Which orbitals need the T2′ condition

Example 1: CH₃CH₂···H···BeH with H1 1.49 Å from C2 and 1.40 Å from Be (doublet), in STO-3G

The reacting complex CH₃CH₂···H···BeH, with H1 1.49 Å from C2 and 1.40 Å from Be, in a straight line. Its nuclei are fixed at these points, in Å:
H1 −0.302 −1.103 0
C2 −0.659 0.344 0
C3 0.596 1.205 0
H4 −1.263 0.547 −0.882
H5 −1.263 0.547 0.882
H6 1.199 1.002 −0.882
H7 0.335 2.261 0
H8 1.199 1.002 0.882
Be 0.033 −2.462 0
H10 0.34 −3.704 0
We keep 17 electrons in 19 localized ROHF/STO-3G orbitals of the doublet, and freeze 6 core electrons. Filled in Hartree–Fock: 1 = σ(C2–H1–Be), 2 = σ(C2–C3), 3 = σ(C2–H4), 4 = σ(C2–H5), 5 = σ(C3–H6), 6 = σ(C3–H7), 7 = σ(C3–H8), 8 = σ(Be–H10). Half filled: 9 = sp(C2) − sp(Be). Empty: 10 = σ*(H1–Be), 11 = σ*(C2–C3), 12 = σ*(C2–H4), 13 = σ*(C2–H5), 14 = σ*(C3–H6), 15 = σ*(C3–H7), 16 = σ*(C3–H8), 17 = pz(Be), 18 = p(Be), 19 = σ*(Be–H10).

H is the Hamiltonian in these orbitals, defined by its integrals rounded to doubles, and E₀ is its lowest doublet energy, in this finite basis and not the continuum. Energies are in millihartree, measured from the Hartree–Fock energy, rounded to −93.17833 hartree. Hartree–Fock means the solution that our iterations reach, which need not be the lowest. Bounds are proved, rounding errors included, and other numbers are only computed. The bounds are rounded outwards, and the windows between them come from the printed numbers, as do percentages. A solve can stop short of its optimum, usually by under 0.1 millihartree, so two solves of the same program can differ slightly.

A lower bound L comes from a semidefinite program that writes H − L as a sum of squares, plus terms that vanish at this electron number and spin. The P, Q and G conditions supply the squares O†O in which O is a sum of terms a_p a_q (P), of terms a†_p a†_q (Q), or of terms a†_p a_q and a constant (G). The T2′ condition supplies (C + u)†(C + u) + (C + v)(C + v)†, whose three-body parts cancel. Here C is a sum of cubic terms a†_p a_q a_r, and u and v are sums of single annihilators. We take the state with S_z = S, and use the terms of T2′ that change S_z by ½. The dual program minimizes the energy over one- and two-electron density matrices that give the vanishing terms a zero mean and no allowed square a negative one. No real state need have these relaxed density matrices. A square's mean is a quadratic form in its coefficients, so each condition says that this form's matrix has no negative eigenvalue. To write it, we normal-order the terms with respect to Hartree–Fock, and count distinct products of spin-orbital operators as orthonormal.

An upper bound comes from a trial state, for which we try two or more choices of orbitals and starting point, suggested by a rough solve with T2′, and keep the most promising. Apart from the bound, we compute the state's second-order perturbation correction, from a random sample of its terms if there are too many to sum.

A selected-CI trial state of about 1.8 million determinants in localized orbitals gives E₀ ≤ −174.2, and second-order perturbation theory would lower its energy by 0.05. P, Q and G give E₀ ≥ −230.0, so the window between the bounds is 55.8 wide.

The whole T2′ matrix has rows for 19³ = 6859 index triples pqr. It gives E₀ ≥ −175.4, a window of 1.2. To see which orbitals it needs, we now allow only the triples with all three indices in a set A, and let u and v range over all orbitals. Each round tries adding each group of orbitals to A, and keeps the change that gains most. We stop once we have 94% of the whole matrix's gain or 70% of its triples, or when only one group is left. A group's change in occupation is the sum of |occupation − Hartree–Fock occupation| over its orbitals.
group | orbitals | change in occupation in the trial state | in the relaxed density matrices of P, Q and G
σ(C2–H1–Be) | 1 | 0.036 | 0.046
σ(C2–C3) | 2, 11 | 0.051 | 0.074
C2–H bonds | 3, 4, 12, 13 | 0.093 | 0.127
C3–H bonds | 5–7, 14–16 | 0.133 | 0.181
σ(Be–H10) | 8, 19 | 0.051 | 0.064
mixed(9) | 9 | 0.005 | 0.015
σ(H1–Be) | 10 | 0.029 | 0.034
pz(Be) | 17 | 0.011 | 0.026
p(Be) | 18 | 0.011 | 0.027

Before trying a change, we find the lowest and the fifth-lowest eigenvalue of the enlarged T2′ matrix at the present relaxed density matrices, in thousandths. A negative eigenvalue is a violation, and any above −0.05 is shown as 0. We also find the excess pair energy: how much lower the relaxed density matrices put the mean of H's double excitations ij → ab, from occupied to empty orbitals, than the trial state does. It counts the excitations whose four indices would contain an allowed triple for the first time. We leave it out where it is negligible for every change, and altogether if the relaxed one-electron density matrix, with either none or all of the triples, is far from the trial state's.

We start with C2–H bonds and C3–H bonds, where the trial state changes the occupations most. That allows 10³ = 1000 triples and gives E₀ ≥ −221.2, a window of 47.0.

Round 1, with A = {3–7, 12–16}.
change | new triples | lowest eigenvalue | fifth | excess pair energy
σ(C2–H1–Be) | 331 | −3.6 | −3.1 | 1.3
σ(C2–C3) | 728 | −16.4 | −11.5 | 12.8
σ(Be–H10) | 728 | −6.3 | −4.3 | 1.0
mixed(9) | 331 | −5.6 | −4.8 | 3.6
σ(H1–Be) | 331 | −2.8 | −2.4 | 2.2
pz(Be) | 331 | −3.2 | −2.2 | 0.2
p(Be) | 331 | −3.0 | −2.6 | 0.1
Gains (here and below, from the unrounded bounds), largest first: σ(C2–C3) 19.7, mixed(9) 3.6, σ(C2–H1–Be) 0.95, σ(H1–Be) 0.79, σ(Be–H10) 0.33, pz(Be) 0.17, p(Be) 0.15.
We add σ(C2–C3), which allows 12³ = 1728 triples and gives E₀ ≥ −201.5, a window of 27.3.

Round 2, with A = {2–7, 11–16}.
change | new triples | lowest eigenvalue | fifth | excess pair energy
σ(C2–H1–Be) | 469 | −5.6 | −5.2 | 0.7
σ(Be–H10) | 1016 | −10.3 | −5.9 | 1.0
mixed(9) | 469 | −7.9 | −5.7 | 2.6
σ(H1–Be) | 469 | −4.6 | −3.8 | 2.1
pz(Be) | 469 | −4.0 | −2.9 | 0.2
p(Be) | 469 | −3.5 | −2.7 | 0.2
Gains, largest first: mixed(9) 8.3, σ(H1–Be) 2.6, σ(C2–H1–Be) 2.4, σ(Be–H10) 0.75, p(Be) 0.39, pz(Be) 0.36.
We add mixed(9), which allows 13³ = 2197 triples and gives E₀ ≥ −193.2, a window of 19.0.

Round 3, with A = {2–7, 9, 11–16}.
change | new triples | lowest eigenvalue | fifth | excess pair energy
σ(C2–H1–Be) | 547 | −6.1 | −5.6 | 0.7
σ(Be–H10) | 1178 | −12.0 | −5.4 | 1.0
σ(H1–Be) | 547 | −6.1 | −4.7 | 0.4
pz(Be) | 547 | −3.1 | −2.5 | 0.8
p(Be) | 547 | −3.0 | −2.6 | 0.8
Gains, largest first: σ(C2–H1–Be) 5.8, σ(H1–Be) 5.1, σ(Be–H10) 1.1, p(Be) 0.53, pz(Be) 0.45.
We add σ(C2–H1–Be), which allows 14³ = 2744 triples and gives E₀ ≥ −187.5, a window of 13.3.

Round 4, with A = {1–7, 9, 11–16}.
change | new triples | lowest eigenvalue | fifth | excess pair energy
σ(Be–H10) | 1352 | −11.1 | −7.3 | 1.3
σ(H1–Be) | 631 | −8.0 | −4.3 | 2.4
pz(Be) | 631 | −2.8 | −2.0 | 1.0
p(Be) | 631 | −3.0 | −1.9 | 1.0
Gains, largest first: σ(H1–Be) 5.2, σ(Be–H10) 2.8, p(Be) 0.68, pz(Be) 0.63.
We add σ(H1–Be), which allows 15³ = 3375 triples and gives E₀ ≥ −182.3, a window of 8.1.

Round 5, with A = {1–7, 9–16}.
change | new triples | lowest eigenvalue | fifth | excess pair energy
σ(Be–H10) | 1538 | −13.1 | −9.7 | 1.0
pz(Be) | 721 | −3.2 | −2.1 | 0.8
p(Be) | 721 | −3.2 | −2.1 | 0.8
Gains, largest first: σ(Be–H10) 4.9, p(Be) 0.79, pz(Be) 0.67.
We add σ(Be–H10), which allows 17³ = 4913 triples and gives E₀ ≥ −177.3, a window of 3.1.

So 72% of the triples gain 52.7 of the possible 54.6, or 97%.

Example 2: CH₂=CHCH₂···Cl···H with Cl 3.96 Å from C2 and 1.37 Å from H10 (doublet), in the valence orbitals of 6-31G

The definitions and methods carry over from above, with every symbol now referring to this example.

The reacting complex CH₂=CHCH₂···Cl···H, with Cl 3.96 Å from C2 and 1.37 Å from H10, in a straight line. Its nuclei are fixed at these points, in Å:
Cl 0.116 0.656 2.547
C2 −0.076 −1.23 −0.93
C3 −0.48 −0.281 −2.008
C4 0.241 −0.015 −3.081
H5 −0.816 −2.025 −0.832
H6 0.893 −1.674 −1.144
H7 −1.438 0.202 −1.863
H8 1.198 −0.481 −3.25
H9 −0.09 0.678 −3.835
H10 0.182 1.308 3.749
We keep 25 electrons in 22 localized ROHF/6-31G valence orbitals of the doublet, freeze 16 core electrons and leave out everything beyond the span of the intrinsic atomic orbitals (built on a minimal ANO-RCC basis). Filled in Hartree–Fock: 1 = s(Cl), 2 = p(Cl), 3 = p′(Cl), 4 = σ(Cl–H10), 5 = σ(C2–C3), 6 = σ(C2–H5), 7 = σ(C2–H6), 8 = σ(C3–C4), 9 = π(C3–C4), 10 = σ(C3–H7), 11 = σ(C4–H8), 12 = σ(C4–H9). Half filled: 13 = sp(C2). Empty: 14 = σ*(Cl–H10), 15 = σ*(C2–C3), 16 = σ*(C2–H5), 17 = σ*(C2–H6), 18 = σ*(C3–C4), 19 = π*(C3–C4), 20 = σ*(C3–H7), 21 = σ*(C4–H8), 22 = σ*(C4–H9).

Energies are in millihartree, measured from the Hartree–Fock energy, rounded to −576.42287 hartree.

A selected-CI trial state of about 1 million determinants in localized orbitals gives E₀ ≤ −216.4, and second-order perturbation theory would lower its energy by 0.21. P, Q and G give E₀ ≥ −286.6, so the window between the bounds is 70.2 wide.

The whole T2′ matrix has rows for 22³ = 10648 index triples pqr. It gives E₀ ≥ −218.3, a window of 1.9. To see which orbitals it needs, we now allow only the triples with at least two indices in a set A, and let u and v range over all orbitals.
group | orbitals | change in occupation in the trial state | in the relaxed density matrices of P, Q and G
s(Cl) | 1 | 0.004 | 0.004
p(Cl) | 2 | 0.000 | 0.000
p′(Cl) | 3 | 0.000 | 0.000
σ(Cl–H10) | 4, 14 | 0.071 | 0.073
σ(C2–C3) | 5, 15 | 0.052 | 0.074
σ(C2–H5) | 6, 16 | 0.048 | 0.066
σ(C2–H6) | 7, 17 | 0.046 | 0.063
σ(C3–C4) | 8, 18 | 0.038 | 0.056
π(C3–C4) | 9, 19 | 0.175 | 0.234
σ(C3–H7) | 10, 20 | 0.045 | 0.063
σ(C4–H8) | 11, 21 | 0.043 | 0.060
σ(C4–H9) | 12, 22 | 0.043 | 0.060
sp(C2) | 13 | 0.004 | 0.013

We start with π(C3–C4), where the trial state changes the occupations most. That allows 2³ + 3·2²·20 = 248 triples and gives E₀ ≥ −285.7, a window of 69.3.

Round 1, with A = {9, 19}.
change | new triples | lowest eigenvalue | fifth | excess pair energy
s(Cl) | 292 | −0.1 | −0.1 | 0.0
p(Cl) | 292 | −0.2 | −0.1 | 0.0
p′(Cl) | 292 | −0.2 | −0.1 | 0.0
σ(Cl–H10) | 680 | −4.2 | −2.9 | 0.1
σ(C2–C3) | 680 | −8.7 | −8.2 | 10.7
σ(C2–H5) | 680 | −9.9 | −8.0 | 6.9
σ(C2–H6) | 680 | −8.7 | −7.5 | 6.0
σ(C3–C4) | 680 | −7.1 | −6.7 | 9.8
σ(C3–H7) | 680 | −8.3 | −7.6 | 6.4
σ(C4–H8) | 680 | −8.7 | −7.8 | 5.9
σ(C4–H9) | 680 | −8.6 | −7.9 | 5.9
sp(C2) | 292 | −8.5 | −7.5 | 2.0
Gains (here and below, from the unrounded bounds), largest first: σ(C4–H8) 6.0, σ(C2–C3) 5.9, σ(C3–H7) 5.9, σ(C4–H9) 5.9, σ(C3–C4) 5.7, σ(C2–H5) 4.3, σ(C2–H6) 3.7, sp(C2) 2.6, σ(Cl–H10) 0.07, s(Cl) 0.01, p(Cl) 0.00, p′(Cl) 0.00.
We add σ(C4–H8), which allows 4³ + 3·4²·18 = 928 triples and gives E₀ ≥ −279.6, a window of 63.2.

Round 2, with A = {9, 11, 19, 21}.
change | new triples | lowest eigenvalue | fifth | excess pair energy
s(Cl) | 472 | −0.2 | −0.1 | 0.0
p(Cl) | 472 | −0.2 | −0.1 | 0.0
p′(Cl) | 472 | −0.2 | −0.1 | 0.0
σ(Cl–H10) | 1016 | −6.1 | −4.6 | 0.1
σ(C2–C3) | 1016 | −9.2 | −8.5 | 11.6
σ(C2–H5) | 1016 | −11.1 | −8.6 | 6.9
σ(C2–H6) | 1016 | −11.3 | −8.3 | 6.1
σ(C3–C4) | 1016 | −10.4 | −8.5 | 11.1
σ(C3–H7) | 1016 | −10.0 | −8.0 | 7.2
σ(C4–H9) | 1016 | −11.4 | −9.1 | 7.2
sp(C2) | 472 | −8.5 | −7.3 | 1.7
Gains, largest first: σ(C3–C4) 10.1, σ(C4–H9) 10.0, σ(C2–C3) 8.0, σ(C3–H7) 7.7, σ(C2–H5) 5.0, σ(C2–H6) 4.6, sp(C2) 3.3, σ(Cl–H10) 0.06, s(Cl) 0.01, p(Cl) 0.00, p′(Cl) 0.00.
We add σ(C3–C4), which allows 6³ + 3·6²·16 = 1944 triples and gives E₀ ≥ −269.6, a window of 53.2.

Round 3, with A = {8, 9, 11, 18, 19, 21}.
change | new triples | lowest eigenvalue | fifth | excess pair energy
s(Cl) | 604 | −0.4 | −0.2 | 0.0
p(Cl) | 604 | −0.2 | −0.2 | 0.0
p′(Cl) | 604 | −0.2 | −0.2 | 0.0
σ(Cl–H10) | 1256 | −10.3 | −4.4 | 0.2
σ(C2–C3) | 1256 | −12.2 | −9.8 | 11.8
σ(C2–H5) | 1256 | −12.5 | −8.9 | 7.1
σ(C2–H6) | 1256 | −12.2 | −8.8 | 6.6
σ(C3–H7) | 1256 | −11.4 | −9.4 | 7.4
σ(C4–H9) | 1256 | −8.6 | −8.0 | 3.7
sp(C2) | 604 | −8.2 | −7.3 | 1.8
Gains, largest first: σ(C2–C3) 12.4, σ(C3–H7) 10.9, σ(C4–H9) 9.5, σ(C2–H5) 6.1, σ(C2–H6) 5.8, sp(C2) 4.1, σ(Cl–H10) 0.16, s(Cl) 0.02, p(Cl) 0.02, p′(Cl) 0.02.
We add σ(C2–C3), which allows 8³ + 3·8²·14 = 3200 triples and gives E₀ ≥ −257.2, a window of 40.8.

Round 4, with A = {5, 8, 9, 11, 15, 18, 19, 21}.
change | new triples | lowest eigenvalue | fifth | excess pair energy
s(Cl) | 688 | −0.6 | −0.4 | 0.0
p(Cl) | 688 | −0.2 | −0.2 | 0.0
p′(Cl) | 688 | −0.2 | −0.2 | 0.0
σ(Cl–H10) | 1400 | −14.0 | −4.1 | 0.2
σ(C2–H5) | 1400 | −14.4 | −12.1 | 7.6
σ(C2–H6) | 1400 | −14.7 | −12.1 | 7.8
σ(C3–H7) | 1400 | −10.0 | −8.5 | 3.9
σ(C4–H9) | 1400 | −8.4 | −7.5 | 2.9
sp(C2) | 688 | −8.4 | −7.6 | 3.1
Gains, largest first: σ(C3–H7) 11.0, σ(C2–H6) 10.6, σ(C2–H5) 10.3, σ(C4–H9) 9.5, sp(C2) 5.8, σ(Cl–H10) 0.18, p(Cl) 0.01, p′(Cl) 0.01, s(Cl) 0.00.
We add σ(C3–H7), which allows 10³ + 3·10²·12 = 4600 triples and gives E₀ ≥ −246.2, a window of 29.8.

Round 5, with A = {5, 8–11, 15, 18–21}.
change | new triples | lowest eigenvalue | fifth | excess pair energy
s(Cl) | 724 | −0.7 | −0.4 | 0.0
p(Cl) | 724 | −0.2 | −0.2 | 0.0
p′(Cl) | 724 | −0.2 | −0.2 | 0.0
σ(Cl–H10) | 1448 | −15.0 | −5.4 | 0.2
σ(C2–H5) | 1448 | −13.6 | −11.2 | 6.8
σ(C2–H6) | 1448 | −13.6 | −11.4 | 6.7
σ(C4–H9) | 1448 | −7.3 | −6.6 | 2.3
sp(C2) | 724 | −8.0 | −6.8 | 2.7
Gains, largest first: σ(C2–H6) 10.3, σ(C2–H5) 10.3, σ(C4–H9) 8.5, sp(C2) 5.5, σ(Cl–H10) 0.22, p(Cl) 0.01, p′(Cl) 0.01, s(Cl) 0.00.
We add σ(C2–H6), which allows 12³ + 3·12²·10 = 6048 triples and gives E₀ ≥ −235.9, a window of 19.5.

Round 6, with A = {5, 7–11, 15, 17–21}.
change | new triples | lowest eigenvalue | fifth | excess pair energy
s(Cl) | 712 | −0.7 | −0.5 | 0.0
p(Cl) | 712 | −0.3 | −0.2 | 0.0
p′(Cl) | 712 | −0.3 | −0.2 | 0.0
σ(Cl–H10) | 1400 | −15.7 | −6.0 | 0.2
σ(C2–H5) | 1400 | −8.7 | −8.2 | 2.1
σ(C4–H9) | 1400 | −7.3 | −6.0 | 2.0
sp(C2) | 712 | −6.4 | −4.7 | 0.6
Gains, largest first: σ(C2–H5) 8.7, σ(C4–H9) 8.4, sp(C2) 5.0, σ(Cl–H10) 0.14, p(Cl) 0.02, p′(Cl) 0.02, s(Cl) 0.00.
We add σ(C2–H5), which allows 14³ + 3·14²·8 = 7448 triples and gives E₀ ≥ −227.1, a window of 10.7.

Round 7, with A = {5–11, 15–21}.
change | new triples | lowest eigenvalue | fifth | excess pair energy
s(Cl) | 652 | −0.7 | −0.5 | 0.0
p(Cl) | 652 | −0.3 | −0.2 | 0.0
p′(Cl) | 652 | −0.3 | −0.2 | 0.0
σ(Cl–H10) | 1256 | −14.0 | −5.2 | 0.1
σ(C4–H9) | 1256 | −6.5 | −5.0 | 1.7
sp(C2) | 652 | −4.3 | −2.8 | 0.2
Gains, largest first: σ(C4–H9) 7.6, sp(C2) 3.4, σ(Cl–H10) 0.26, p(Cl) 0.02, p′(Cl) 0.02, s(Cl) 0.01.
We add σ(C4–H9), which allows 16³ + 3·16²·6 = 8704 triples and gives E₀ ≥ −219.5, a window of 3.1.

So 82% of the triples gain 67.1 of the possible 68.3, or 98%.

Example 3: SiN⁺ at 3.20 Å (triplet), in def2-SVP

The definitions and methods carry over from above, with every symbol now referring to this example.

SiN⁺, with its nuclei 3.20 Å apart along z. We keep 8 electrons in 26 localized ROHF/def2-SVP orbitals of the triplet, and freeze 12 core electrons. Filled in Hartree–Fock: 1 = s(Si), 2 = πx(Si–N), 3 = s(N). Half filled: 4 = σ(Si–N), 5 = py(N). Empty: 6 = py(Si), 7 = πx*(Si–N), 8 = σ*(Si–N). Outer (empty, and beyond the valence shells): 9–17 = s, px, py, pz, dxy, dyz, dz², dxz, dx²−y² on Si; 18–26 = s, px, py, pz, dxy, dyz, dz², dxz, dx²−y² on N.

H is the Hamiltonian in these orbitals, defined by its integrals rounded to doubles, and E₀ is its lowest triplet energy, in this finite basis and not the continuum. Energies are in millihartree, measured from the Hartree–Fock energy, rounded to −342.57473 hartree.

A selected-CI trial state of about 2 million determinants in atom-centred orbitals gives E₀ ≤ −378.0, and second-order perturbation theory would lower its energy by less than 0.01. P, Q and G give E₀ ≥ −418.1, so the window between the bounds is 40.1 wide.

The whole T2′ matrix has rows for 26³ = 17576 index triples pqr. It gives E₀ ≥ −381.8, a window of 3.8. To see which orbitals it needs, we now allow only the triples with all three indices in a set A, and let u and v range over all orbitals.
group | orbitals | change in occupation in the trial state | in the relaxed density matrices of P, Q and G
s(Si) | 1 | 0.097 | 0.118
πx(Si–N) | 2, 7 | 1.882 | 1.521
s(N) | 3 | 0.030 | 0.039
σ(Si–N) | 4, 8 | 0.461 | 0.432
py(N) | 5 | 0.006 | 0.029
py(Si) | 6 | 0.036 | 0.332
outer s(Si) | 9 | 0.004 | 0.006
outer p(Si) | 10–12 | 0.014 | 0.014
outer d(Si) | 13–17 | 0.029 | 0.038
outer s(N) | 18 | 0.011 | 0.013
outer p(N) | 19–21 | 0.023 | 0.028
outer d(N) | 22–26 | 0.017 | 0.021

We start with πx(Si–N) and σ(Si–N), where the trial state changes the occupations most. That allows 4³ = 64 triples and gives E₀ ≥ −418.1, a window of 40.1.

Round 1, with A = {2, 4, 7, 8}.
change | new triples | lowest eigenvalue | fifth
s(Si) | 61 | −8.3 | −4.4
s(N) | 61 | −4.3 | −1.5
py(N) | 61 | −9.1 | −1.6
py(Si) | 61 | −12.5 | −1.0
outer s(Si) | 61 | −0.4 | 0
outer p(Si) | 279 | −0.5 | 0
outer d(Si) | 665 | −1.8 | −1.4
outer s(N) | 61 | −0.5 | 0
outer p(N) | 279 | −1.6 | −0.6
outer d(N) | 665 | −2.2 | −0.7
Gains (here and below, from the unrounded bounds), largest first: outer d(N) 0.47, outer d(Si) 0.37, s(N) 0.21, s(Si) 0.10, py(Si) 0.03, py(N) 0.02, outer p(N) 0.02, outer s(Si) 0.01, outer p(Si) 0.01, outer s(N) 0.01.
We add outer d(N), which allows 9³ = 729 triples and gives E₀ ≥ −417.6, a window of 39.6.

Round 2, with A = {2, 4, 7, 8, 22–26}.
change | new triples | lowest eigenvalue | fifth
s(Si) | 271 | −8.2 | −4.7
s(N) | 271 | −5.5 | −2.8
py(N) | 271 | −11.3 | −2.6
py(Si) | 271 | −12.9 | −1.7
outer s(Si) | 271 | −0.1 | −0.1
outer p(Si) | 999 | −0.2 | −0.1
outer d(Si) | 2015 | −1.5 | −1.4
outer s(N) | 271 | −0.2 | −0.1
outer p(N) | 999 | −1.9 | −0.6
Gains, largest first: s(N) 1.9, py(N) 1.4, outer d(Si) 0.40, outer p(N) 0.23, s(Si) 0.12, py(Si) 0.04, outer p(Si) 0.03, outer s(Si) 0.01, outer s(N) 0.01.
We add s(N), which allows 10³ = 1000 triples and gives E₀ ≥ −415.7, a window of 37.7.

Round 3, with A = {2–4, 7, 8, 22–26}.
change | new triples | lowest eigenvalue | fifth
s(Si) | 331 | −8.7 | −6.3
py(N) | 331 | −9.2 | −5.4
py(Si) | 331 | −13.2 | −2.1
outer s(Si) | 331 | −0.5 | −0.2
outer p(Si) | 1197 | −0.5 | −0.3
outer d(Si) | 2375 | −1.6 | −1.4
outer s(N) | 331 | −2.8 | −1.5
outer p(N) | 1197 | −2.2 | −1.3
Gains, largest first: py(N) 5.8, outer p(N) 1.8, outer s(N) 0.78, outer d(Si) 0.57, s(Si) 0.41, py(Si) 0.21, outer s(Si) 0.12, outer p(Si) 0.12.
We add py(N), which allows 11³ = 1331 triples and gives E₀ ≥ −410.0, a window of 32.0.

Round 4, with A = {2–5, 7, 8, 22–26}.
change | new triples | lowest eigenvalue | fifth
s(Si) | 397 | −9.9 | −6.8
py(Si) | 397 | −15.7 | −8.9
outer s(Si) | 397 | −0.7 | −0.3
outer p(Si) | 1413 | −0.6 | −0.4
outer d(Si) | 2765 | −1.9 | −1.4
outer s(N) | 397 | −3.4 | −1.4
outer p(N) | 1413 | −3.3 | −1.8
Gains, largest first: outer p(N) 3.8, outer s(N) 1.1, outer d(Si) 0.73, s(Si) 0.66, py(Si) 0.47, outer p(Si) 0.23, outer s(Si) 0.20.
We add outer p(N), which allows 14³ = 2744 triples and gives E₀ ≥ −406.2, a window of 28.2.

Round 5, with A = {2–5, 7, 8, 19–26}.
change | new triples | lowest eigenvalue | fifth
s(Si) | 631 | −11.2 | −8.3
py(Si) | 631 | −13.4 | −10.5
outer s(Si) | 631 | −0.8 | −0.2
outer p(Si) | 2169 | −0.7 | −0.4
outer d(Si) | 4115 | −1.9 | −1.5
outer s(N) | 631 | −6.6 | −2.4
Gains, largest first: outer s(N) 4.5, s(Si) 1.1, outer d(Si) 1.1, py(Si) 0.81, outer p(Si) 0.52, outer s(Si) 0.38.
We add outer s(N), which allows 15³ = 3375 triples and gives E₀ ≥ −401.6, a window of 23.6.

Round 6, with A = {2–5, 7, 8, 18–26}.
change | new triples | lowest eigenvalue | fifth
s(Si) | 721 | −11.5 | −8.4
py(Si) | 721 | −11.9 | −9.7
outer s(Si) | 721 | −1.2 | −0.4
outer p(Si) | 2457 | −1.5 | −0.6
outer d(Si) | 4625 | −2.2 | −1.5
Gains, largest first: s(Si) 1.7, outer d(Si) 1.6, py(Si) 1.2, outer p(Si) 0.98, outer s(Si) 0.75.
We add s(Si), which allows 16³ = 4096 triples and gives E₀ ≥ −400.0, a window of 22.0.

Round 7, with A = {1–5, 7, 8, 18–26}.
change | new triples | lowest eigenvalue | fifth
py(Si) | 817 | −17.2 | −11.9
outer s(Si) | 817 | −1.4 | −0.9
outer p(Si) | 2763 | −1.7 | −0.6
outer d(Si) | 5165 | −8.4 | −2.8
Gains, largest first: py(Si) 3.9, outer d(Si) 3.7, outer p(Si) 1.4, outer s(Si) 1.1.
We add py(Si), which allows 17³ = 4913 triples and gives E₀ ≥ −396.1, a window of 18.1.

Round 8, with A = {1–8, 18–26}.
change | new triples | lowest eigenvalue | fifth
outer s(Si) | 919 | −1.3 | −0.7
outer p(Si) | 3087 | −2.4 | −1.2
outer d(Si) | 5735 | −13.2 | −3.4
Gains, largest first: outer d(Si) 6.5, outer p(Si) 2.3, outer s(Si) 1.4.
We add outer d(Si), which allows 22³ = 10648 triples and gives E₀ ≥ −389.6, a window of 11.6.

Round 9, with A = {1–8, 13–26}.
change | new triples | lowest eigenvalue | fifth
outer s(Si) | 1519 | −1.4 | −0.6
outer p(Si) | 4977 | −8.0 | −1.5
Gains, largest first: outer p(Si) 5.3, outer s(Si) 1.9.
We add outer p(Si), which allows 25³ = 15625 triples and gives E₀ ≥ −384.3, a window of 6.3.

So 89% of the triples gain 33.8 of the possible 36.3, or 93%.